The critical coupling of a well with an algebraic tail in three dimensions

(a) A particle in three dimensions has H = p² − λv, with ħ = 1, v = y²(1 + 2y²) and y = 1/(1 + r²). Enclose the coupling λ₁ above which it has a negative level.
(b) Enclose the coupling λ₁ above which it has a negative level with angular momentum ℓ = 1. The rest is as in (a).
(c) Enclose the coupling λ₁ above which it has a negative level with angular momentum ℓ = 2. The rest is as in (a).

Bounds are rounded outwards (lower ones down, upper ones up), and β is rounded up. Gaps and percentages come from the rounded numbers as printed.

(a) The lowest state f is radial. Here ∇²f = f″ + 2f′/r, with weight r². Below, f, g, h and both sides of the rule for −∇² carry an unwritten factor √y, which gives the zero-energy decay. Let G invert f ↦ −∇²f; here −∇² takes yⁿ to (4n + 2)[(n + 3/2)yⁿ⁺² − nyⁿ⁺¹]. Then 1/λ₁ is the top eigenvalue of the positive Birman–Schwinger operator K = Gv. The trace of K is ∫rv dr = 5/6, so λ₁ ≥ 6/5 = 1.2.

For f > 0 and g = Kf, −∇²g = vf, so Barta's inequality and the Rayleigh quotient of g give inf f/g ≤ λ₁ ≤ ∫vfg/∫vg². Integrals use ∫yⁿ⁺¹/∫yⁿ = (2n − 1)/(2(n + 1)) with that factor squared and the weight, in units of ∫y².

With f = 1, vf = y² + 2y⁴ and g = (1/105)h, where h = 51 + 8y + 6y².
  (51 + 8y + 6y²)(f/g − 21/13) = 294/13 − 168y/13 − 126y²/13 = (1 − y)(294/13 + 126y/13) ≥ 0
  ∫vfh = 51 + 4 + 135/4 + 7/2 + 63/32 = 3015/32
  ∫vh² = 2601 + 408 + 14695/8 + 378 + 7287/32 + 99/4 + 3861/512 = 2807749/512
So λ₁ ≥ 21/13 > 1.6153 and λ₁ ≤ 105·(3015/32)/(2807749/512) < 1.8041.

By the trace, K's other eigenvalues are at most 5/6 − 401107/723600 ≤ 0.28 = β. This f has ∫vf² = 1 + 5/8 = 13/8, and Temple's inequality for K gives λ₁ ≥ (∫vfg − β∫vf²)/(∫vg² − β∫vfg) = (201/224 − 0.28·(13/8))/(57301/115200 − 0.28·(201/224)) > 1.7969.

So 1.7969 ≤ λ₁ ≤ 1.8041, a gap of 0.40% of λ₁ itself. Numerically (uncertified) λ₁ ≈ 1.80229. On the same scale the lower bounds 1.2000, 1.6153 and 1.7969 miss it by 33%, 10% and 0.30%, and the upper by 0.10%.

(b) Writing ψ = rYf(r), with Y a spherical harmonic, makes f a radial function in 5 dimensions, with ∇²f = f″ + 4f′/r and weight r⁴. Below, f, g, h and both sides of the rule for −∇² carry an unwritten factor y^(3/2), which gives the zero-energy decay. Let G invert f ↦ −∇²f; here −∇² takes yⁿ to (4n + 6)[(n + 5/2)yⁿ⁺² − nyⁿ⁺¹]. The trace of K is ∫rv dr/3 = 5/18, so λ₁ ≥ 18/5 = 3.6.

Integrals use ∫yⁿ⁺¹/∫yⁿ = (2n + 1)/(2(n + 3)) with that factor squared and the weight, in units of ∫y².

With f = 1, vf = y² + 2y⁴ and g = (1/945)h, where h = 79 + 24y + 30y².
  (79 + 24y + 30y²)(f/g − 7) = 392 − 168y − 210y² = (1 − y)(378 + 210y) + 14 ≥ 0
  ∫vfh = 79 + 12 + 329/6 + 9 + 495/64 = 31213/192
  ∫vh² = 6241 + 1896 + 62293/12 + 1692 + 95139/64 + 2145/8 + 32175/256 = 12979537/768
So λ₁ ≥ 7 and λ₁ ≤ 945·(31213/192)/(12979537/768) < 9.091.

So 7.000 ≤ λ₁ ≤ 9.091, a gap of 23% of λ₁ itself. Numerically (uncertified) λ₁ ≈ 9.0068. On the same scale the lower bounds 3.600 and 7.000 miss it by 60% and 22%, and the upper by 0.93%.

(c) Writing ψ = r²Yf(r), with Y a spherical harmonic, makes f a radial function in 7 dimensions, with ∇²f = f″ + 6f′/r and weight r⁶. Below, f, g, h and both sides of the rule for −∇² carry an unwritten factor y^(5/2), which gives the zero-energy decay. Let G invert f ↦ −∇²f; here −∇² takes yⁿ to (4n + 10)[(n + 7/2)yⁿ⁺² − nyⁿ⁺¹]. The trace of K is ∫rv dr/5 = 1/6, so λ₁ ≥ 6.

Integrals use ∫yⁿ⁺¹/∫yⁿ = (2n + 3)/(2(n + 5)) with that factor squared and the weight, in units of ∫y².

With f = 1, vf = y² + 2y⁴ and g = (1/693)h, where h = 23 + 8y + 14y².
  (23 + 8y + 14y²)(f/g − 77/5) = 1694/5 − 616y/5 − 1078y²/5 = (1 − y)(1694/5 + 1078y/5) ≥ 0
  ∫vfh = 23 + 4 + 135/8 + 11/4 + 1001/320 = 15921/320
  ∫vh² = 529 + 184 + 7947/16 + 165 + 57629/320 + 273/8 + 10829/512 = 4121737/2560
So λ₁ ≥ 77/5 = 15.4 and λ₁ ≤ 693·(15921/320)/(4121737/2560) < 21.42.

So 15.40 ≤ λ₁ ≤ 21.42, a gap of 29% of λ₁ itself. Numerically (uncertified) λ₁ ≈ 20.993. On the same scale the lower bounds 6.00 and 15.40 miss it by 71% and 27%, and the upper by 2.0%.